Building Bazley's bound for ¹Σ⁺, ³Σ⁺ and ³Π in He₂H₂⁴⁺ (line, R = 1.5 bohr)

Two electrons move in the continuum around fixed nuclei: He(1), H(1), He(2) and H(2) lie on a line in that order, with spacing R, where R = 1.5. In atomic units Ĥ = h₁ + h₂ + 1/r₁₂, with h = −∇²/2 − 2/r_He(1) − 1/r_H(1) − 2/r_He(2) − 1/r_H(2). Energies omit the nuclear repulsion, 3·2/1.5 + 1/3 + 4/3 + 2/4.5 ≈ 6.111. The point group is C∞v, of whose rotations about the z axis only multiples of 45° are used to sort the states. In each of the sectors ¹Σ⁺ (totally symmetric), ³Σ⁺ and ³Π (transforming like x), the levels are E₀ ≤ E₁ ≤ …, with each multiplet counted once. Which configurations carry the lower bound on E₀?

Bounds are rounded outwards (lower ones down, upper ones up), and M's diagonal is rounded up with a margin. Gaps and percentages come from the printed numbers.

The states of h below −0.89 are counted by the eigenvalues above 1 of its Birman–Schwinger kernel. Expanding that in 2024 Sturmians, with a bound on the rest, shows that eigenvalue number 27 is at most 0.973, so there are only 26: 10×σ + 5×π + 2×δ + φ. Gaussian orbitals |i⟩ approximate those, and δ + 5×σ + 3×π more, marked °, allow for correlation. Bounds on their residuals prove h ≥ Σ eᵢ|i⟩⟨i| − 0.89(1 − P), where P projects on all 39. These are the main ones used below, with their radius about the centre of charge, their mean inverse distance from each kind of centre (which shows where they sit) and their e:

orbital | √⟨r²⟩ | ⟨1/r_He(1)⟩ | ⟨1/r_H(1)⟩ | ⟨1/r_He(2)⟩ | ⟨1/r_H(2)⟩ | e
1σ | 1.26 | 0.40 | 0.78 | 1.87 | 0.62 | −4.043
2σ | 1.94 | 1.77 | 0.79 | 0.50 | 0.28 | −3.633
3σ | 1.70 | 0.80 | 1.11 | 0.72 | 0.54 | −2.693
4σ | 2.52 | 0.37 | 0.50 | 0.82 | 1.06 | −2.125
1π | 1.9 | 0.43 | 0.62 | 0.62 | 0.40 | −2.123
2π | 2.5 | 0.52 | 0.50 | 0.48 | 0.38 | −1.721
5σ | 2.7 | 0.42 | 0.56 | 0.44 | 0.36 | −1.681
7σ | 3.3 | 0.48 | 0.48 | 0.44 | 0.33 | −1.295
3π | 3.3 | 0.36 | 0.41 | 0.40 | 0.39 | −1.271
4π | 3.5 | 0.33 | 0.34 | 0.35 | 0.29 | −1.157
6π° | 2.9 | 0.46 | 0.68 | 0.55 | 0.36 | −0.689

Without repulsion a configuration has its bare energy, the sum of its e. A state with an electron outside P is only known to lie above −4.043 − 0.89 = −4.933, a ceiling on every bound from these orbitals. Bazley's projection restores part of the repulsion: by Cauchy–Schwarz, 1/r₁₂ is at least the operator that is (Q r₁₂ Q)⁻¹ on a set Q of configurations and 0 elsewhere, so that replacement lowers every level. A bound is set either by an eigenvalue of the matrix inside Q or by something left outside. Q starts from the lowest configuration. Each later step adds the lowest one outside if that holds the bound down, and otherwise the one that gains most at that step. The first few give a certificate: with their bare energies D on a diagonal and a rounded matrix M ≥ Q r₁₂ Q, completing squares in D + M⁻¹ − x leaves as many negative ones as there are eigenvalues below x. That is done with the exact M⁻¹ and shown rounded, without terms under 0.0005, and rounding M and x can leave it a little below the table's row for the same configurations. The conclusions use each table's last row, and not these short certificates.

¹Σ⁺ has 15·16/2 (σ⊗σ) + 8·9/2 (π⊗π) + 3·4/2 (δ⊗δ) + 1·2/2 (φ⊗φ) = 163 configurations. From above, 256 correlated Gaussians give −7.3411, which leaves 0.7449 to recover from bare (1σ)².

added to Q | its bare energy | bound set by | E₀ ≥ | recovered
(1σ)² | −4.043 − 4.043 = −8.086 | 1σ 2σ | −7.676 | 55.0%
1σ 2σ | −4.043 − 3.633 = −7.676 | Q's matrix | −7.387 | 93.8%
1σ 3σ | −4.043 − 2.693 = −6.736 | Q's matrix | −7.382 | 94.5%
2σ 3σ | −3.633 − 2.693 = −6.326 | Q's matrix | −7.378 | 95.0%
1σ 5σ | −4.043 − 1.681 = −5.724 | Q's matrix | −7.375 | 95.4%
(2σ)² | −3.633 − 3.633 = −7.266 | Q's matrix | −7.372 | 95.9%
1σ 4σ | −4.043 − 2.125 = −6.168 | Q's matrix | −7.369 | 96.3%
all 163 |  | Q's matrix | −7.353 | 98.4%

For the first three, with x = −7.383:

rows of M | rows of M⁻¹, to four decimals | diagonal of D + M⁻¹ − x
1.241  −0.437  0.025 | 0.8624  0.1629  0.0375 | 0.1594
−0.437  2.442  −0.555 | 0.1629  0.4705  0.1402 | 0.1775
0.025  −0.555  1.834 | 0.0375  0.1402  0.5872 | 1.2342

The quadratic form is about 1.234(v₃ + 0.030v₁ + 0.114v₂)² + 0.162(v₂ + 0.982v₁)² + 0.0026v₁². Outside Q nothing is below (2σ)² at −7.266, so E₀ ≥ −7.383, against the table's −7.382. Ignoring everything outside Q, (1σ)² alone, with its own ⟨r₁₂⟩, would give the false −8.086 + 1/1.240 ≈ −7.280. Using only M's diagonal would give −7.280, which is 0.0611 above the upper bound.

³Σ⁺ has 15·14/2 (σ⊗σ) + 8·7/2 (π⊗π) + 3·2/2 (δ⊗δ) = 136 configurations. From above, 256 correlated Gaussians give −7.2926, which leaves 0.3834 to recover from bare 1σ 2σ.

added to Q | its bare energy | bound set by | E₀ ≥ | recovered
1σ 2σ | −4.043 − 3.633 = −7.676 | Q's matrix | −7.321 | 92.6%
2σ 3σ | −3.633 − 2.693 = −6.326 | Q's matrix | −7.310 | 95.5%
1σ 3σ | −4.043 − 2.693 = −6.736 | Q's matrix | −7.307 | 96.2%
1σ 4σ | −4.043 − 2.125 = −6.168 | Q's matrix | −7.305 | 96.8%
1σ 5σ | −4.043 − 1.681 = −5.724 | Q's matrix | −7.304 | 97.0%
2σ 7σ | −3.633 − 1.295 = −4.928 | Q's matrix | −7.304 | 97.0%
2σ 5σ | −3.633 − 1.681 = −5.314 | Q's matrix | −7.303 | 97.3%
all 136 |  | Q's matrix | −7.299 | 98.3%

For the first three, with x = −7.308:

rows of M | rows of M⁻¹, to four decimals | diagonal of D + M⁻¹ − x
2.82  −0.52  −0.34 | 0.3762  0.0784  0.0589 | 0.0082
−0.52  2.45  0.06 | 0.0784  0.4248  0.0006 | 1.4068
−0.34  0.06  2.09 | 0.0589  0.0006  0.4880 | 1.0600

The quadratic form is about 1.407(v₂ + 0.056v₁)² + 1.060(v₃ + 0.056v₁)² + 0.0005v₁². Outside Q nothing is below 1σ 4σ at −6.168, so E₀ ≥ −7.308, against the table's −7.307.

³Π has 15·8 (σ⊗π) + 8·3 (π⊗δ) + 3·1 (δ⊗φ) = 147 configurations. From above, 256 correlated Gaussians give −5.6686, which leaves 0.4974 to recover from bare 1σ 1π.

added to Q | its bare energy | bound set by | E₀ ≥ | recovered
1σ 1π | −4.043 − 2.123 = −6.166 | 1σ 2π | −5.764 | 80.8%
1σ 2π | −4.043 − 1.721 = −5.764 | 2σ 1π | −5.756 | 82.4%
2σ 1π | −3.633 − 2.123 = −5.756 | Q's matrix | −5.709 | 91.9%
1σ 3π | −4.043 − 1.271 = −5.314 | Q's matrix | −5.704 | 92.9%
4σ 1π | −2.125 − 2.123 = −4.248 | Q's matrix | −5.701 | 93.5%
1σ 6π° | −4.043 − 0.689 = −4.732 | Q's matrix | −5.698 | 94.1%
1σ 4π | −4.043 − 1.157 = −5.200 | Q's matrix | −5.696 | 94.5%
all 147 |  | Q's matrix | −5.676 | 98.5%

For the first four, with x = −5.707:

rows of M | rows of M⁻¹, to four decimals | diagonal of D + M⁻¹ − x
2.19  −0.35  −0.10  −0.38 | 0.4755  0.0571  0.0218  0.0506 | 0.0165
−0.35  2.70  −0.20  0.33 | 0.0571  0.3841  0.0313  −0.0331 | 0.3271
−0.10  −0.20  2.66  0.02 | 0.0218  0.0313  0.3791  −0.0030 | 0.3301
−0.38  0.33  0.02  3.19 | 0.0506  −0.0331  −0.0030  0.3230 | 0.7160

The quadratic form is about 0.716(v₄ + 0.071v₁ − 0.046v₂ − 0.004v₃)² + 0.330(v₃ + 0.067v₁ + 0.094v₂)² + 0.323(v₂ + 0.178v₁)² + 0.0013v₁². Outside Q nothing is below 2σ 2π at −5.354, so E₀ ≥ −5.707, against the table's −5.704.

Taking out of the full Q every configuration with an orbital of one symmetry lowers the bounds by:

orbitals | ¹Σ⁺ | ³Σ⁺ | ³Π
σ | 0.733 (to bare (1σ)²) | 0.377 (to bare 1σ 2σ) | 0.490 (to bare 1σ 1π)
π | 0.005 | under 0.001 | 0.490 (to bare 1σ 1π)
δ | under 0.001 | under 0.001 | 0.004
φ | under 0.001 | unused | under 0.001

The full bounds took 24 s. In the vector that attains each (uncertified), the slack comes from the projected repulsion and from replacing h by e. Those two parts reach from the unrounded bound up to that vector's own true energy, and so need not add up to the gap to the Gaussians' upper bound. That gap is also given relative to the ionization energy (the ion's ground energy, from a separate trial function, less this level's upper bound: −4.041 + 7.341 = 3.300 for ¹Σ⁺, −4.041 + 7.292 = 3.251 for ³Σ⁺, −4.041 + 5.668 = 1.627 for ³Π).

sector | leading weights | true − projected repulsion | ⟨h₁ + h₂⟩ − bare | gap
¹Σ⁺ | 1σ 2σ 0.576, (1σ)² 0.382, (2σ)² 0.031 | 0.4654 − 0.4556 = 0.0098 | 0.0047 | 0.0119 (0.36%)
³Σ⁺ | 1σ 2σ 0.992, 2σ 3σ 0.0034, 1σ 3σ 0.0033 | 0.3695 − 0.3682 = 0.0013 | 0.0045 | 0.0064 (0.20%)
³Π | 1σ 1π 0.930, 1σ 2π 0.045, 1σ 3π 0.0093 | 0.4538 − 0.4491 = 0.0047 | 0.0037 | 0.0074 (0.45%)